Bazley's bounds for two fermions on a ring, with van der Waals repulsion

Two spin-polarized fermions on a ring have H = ½(p₁² + p₂²) + V, with V = 30/r⁶ along the chord r, for unit radius. E is the lowest level with total angular momentum 1.

Bounds are rounded outwards (lower ones down, upper ones up). Gaps come from the printed numbers.

Write the state as f(r) times the free state with momenta 0 and 1. On f, H = 1/2 + K + V, and means ⟨…⟩ have the weight r²/(4 − r²)^(1/2) on [0, 2]. Here Krᵏ = ¼k(k + 2) rᵏ − k(k + 1) rᵏ⁻², so Kr² = −6 + 2r². ⟨Krᵏ⟩ = 0 gives ⟨r²⟩ = 3, ⟨r⁴⟩ = 10, ⟨r⁶⟩ = 35, ⟨r⁸⟩ = 126 and ⟨r¹⁰⟩ = 462.

K has eigenfunctions f₀ = 1 and f₁ = 1 − (1/3)r², at 0 and 2, and ⟨f₁²⟩ = ⟨1 − (2/3)r² + (1/9)r⁴⟩ = 1 − 2 + 10/9 = 1/9. If P projects on the first n, Schwarz's inequality gives Bazley's V ≥ P(PV⁻¹P)⁻¹P. K plus this smaller operator is an n × n matrix with all other levels untouched, so its levels are lower bounds. V⁻¹ = r⁶/30 needs
⟨f₀|r⁶|f₀⟩ = ⟨r⁶⟩ = 35
⟨f₀|r⁶|f₁⟩ = ⟨r⁶ − (1/3)r⁸⟩ = 35 − 42 = −7
⟨f₁|r⁶|f₁⟩ = ⟨r⁶ − (2/3)r⁸ + (1/9)r¹⁰⟩ = 35 − 84 + 154/3 = 7/3.
Normalized, V⁻¹ ≈ [[1.167, −0.7000], [−0.7000, 0.7000]], which is inverted before rounding.
n = 1 gives the level 30/35 ≈ 0.857 < 2, so E − 1/2 ≥ 0.857.
For n = 2, inverting and adding K gives [[2.143, 2.143], [2.143, 5.571]], with lowest eigenvalue 3.857 − √(1.714² + 2.143²) ≈ 1.113 < 6, so E − 1/2 ≥ 1.112.

Against the weight's r², ⟨r⁻⁶⟩ diverges, so first-order theory gives no upper bound. Here are the bounds on E − 1/2, with gaps relative to V's shift of this level, about 1.13.
n | lower | below the final upper bound
1 | 0.857 | 24%
2 | 1.112 | 1.5%
4 | 1.1258 | 0.31%
8 | 1.129230 | 0.0050%
16 | 1.12928667 | 1.1×10⁻⁵%
32 | 1.129286759 | 2.9×10⁻⁶%
Inner projections and Rayleigh–Ritz on 16 powers of r, odd ones included and the trial ones starting at r² (0.12 s), give 1.129286731 ≤ E − 1/2 ≤ 1.129286792. Altogether 1.629286759 ≤ E ≤ 1.629286792.